12 repelling beads joined by 14 springs

Classical beads a to l move in three dimensions. Each of the springs ab, bc, be, bl, cd, ch, de, ef, fg, fi, gh, hi, ij, ik has the energy r²/2, and each of the 66 pairs of beads adds 1/r², r being their distance. Springs can cross. Enclose the lowest energy E₀.

Bounds are rounded outwards (lower ones down, upper ones up), the best c down, and energies in other dimensions up. Unless stated otherwise, gaps come from the printed bounds.

For any w > 0, 1/r² ≥ m(w) − wr²/2 with m = √(2w), and equality at w = 2/r⁴. Giving each pair a weight w leaves Σ m(w) plus a quadratic form in the positions, with the matrix Ω = L − L(w), where L is the springs' graph Laplacian and L(w) that of the weights. So Ω ⪰ 0 proves E₀ ≥ Σ m(w).

Equal weights. The degrees are 1, 4, 3, 2, 3, 3, 2, 3, 4, 1, 1, 1, and det(λ − L) = λ(λ − 1)²(λ − 2)(λ − 3)(λ − 4)(λ² − 6λ + 4)(λ⁴ − 11λ³ + 36λ² − 36λ + 8). Its lowest nonzero root, 0.30887, must cover the eigenvalue 12w of L(w), so w = 0.02573 (rounded down) and E₀ ≥ 14.97.

Paths. There are 14, 22, 18, 8, 4 pairs at graph distances D = 1, 2, 3, 4, 5. Try w = c/D⁴. By Cauchy–Schwarz a pair's r² is at most D times the sum of r² along a shortest path, so it loads each spring there by c/D³, shared equally among such paths. The loads, divided by c, are
ch ef: 1 + 4/8 + 7/27 + 4/64 + 2/125 = 1.8378
bc be fi hi: 1 + 4/8 + (9/2)/27 + 3/64 + 2/125 = 1.7295
ab bl ij ik: 1 + 3/8 + 3/27 + 2/64 + 2/125 = 1.5334
cd de fg gh: 1 + 2/8 + (5/2)/27 + 1/64 = 1.3582
Loads up to 1 keep Ω ⪰ 0, so c ≈ 0.5441. The unrounded c gives m ≈ 1.0432, 0.2608, 0.1159, 0.0652, 0.0417 and E₀ ≥ 23.11. Testing Ω directly allows c = 0.6392, for 25.05.

Free weights. E is convex in the Gram matrix of the beads, so its minimum in 11 dimensions is easy to find, and its unrounded distances give the best w, here rounded down.
pairs | D | r | w | m | r in 3D
ab bl ij ik | 1 | 1.374 | 0.561 | 1.0592 | 1.37–1.38
bc be fi hi | 1 | 1.479 | 0.418 | 0.9143 | 1.49
cd de fg gh | 1 | 1.324 | 0.65 | 1.1402 | 1.32
ch ef | 1 | 1.517 | 0.377 | 0.8683 | 1.52
ac ae cl el fj fk hj hk | 2 | 2.539 | 0.0481 | 0.3102 | 2.55–2.57
al jk | 2 | 1.954 | 0.137 | 0.5235 | 1.90
bd gi | 2 | 1.818 | 0.183 | 0.6050 | 1.81
bf bh ci ei | 2 | 2.707 | 0.0372 | 0.2728 | 2.74
ce fh | 2 | 1.644 | 0.273 | 0.7389 | 1.65
cg df dh eg | 2 | 2.311 | 0.0701 | 0.3744 | 2.29
ad dl gj gk | 3 | 2.833 | 0.031 | 0.2490 | 2.48–3.17
af ah cj ck ej ek fl hl | 3 | 3.729 | 0.0103 | 0.1435 | 3.55–4.00
bg di | 3 | 3.076 | 0.0223 | 0.2112 | 2.90
bi | 3 | 3.615 | 0.0117 | 0.1530 | 3.79
cf eh | 3 | 2.237 | 0.0798 | 0.3995 | 2.24
dg | 3 | 2.784 | 0.0332 | 0.2577 | 2.99
ag dj dk gl | 4 | 4.054 | 0.0074 | 0.1217 | 3.34–4.28
ai bj bk il | 4 | 4.619 | 0.00439 | 0.0937 | 4.70–5.03
aj ak jl kl | 5 | 5.564 | 0.00208 | 0.0645 | 5.75–6.32
Ω has the diagonal 0.138, 1.742, 0.978, 0.245, 0.978, 0.978, 0.245, 0.978, 1.742, 0.138, 0.138, 0.138, and exact elimination finds only the positive pivots 0.138, 0.348, 0.432, 0.009, 0.207, 0.103, 0.007, 0.009, 0.02, 0.0007, 0.0004. So E₀ ≥ 27.892. Weights of 14 digits (0.02 s) give 27.909, and with the best of 150 descents in 3D,
27.909 ≤ E₀ ≤ 27.985.

Relative to the upper bound, the gap is 47% with equal weights, 17% with paths, 10% with the best c and 0.27% with free weights. The relaxed optimum spans 6 dimensions (numerically), with Σx² = 39.0, 3.20, 2.81, 2.70, 1.91, 1.91 along its principal axes. The trial has Σx² = 43.2, 7.53, 2.71. Of the gap, from unrounded values, 1.2% is the quadratic form Ω, and the tangents lose 98.8%, led by the rows of ad (41.0%), ag (26.5%) and af (10.9%). The best energies found in 1D (55.869) and in 2D (29.510) obey the same bound.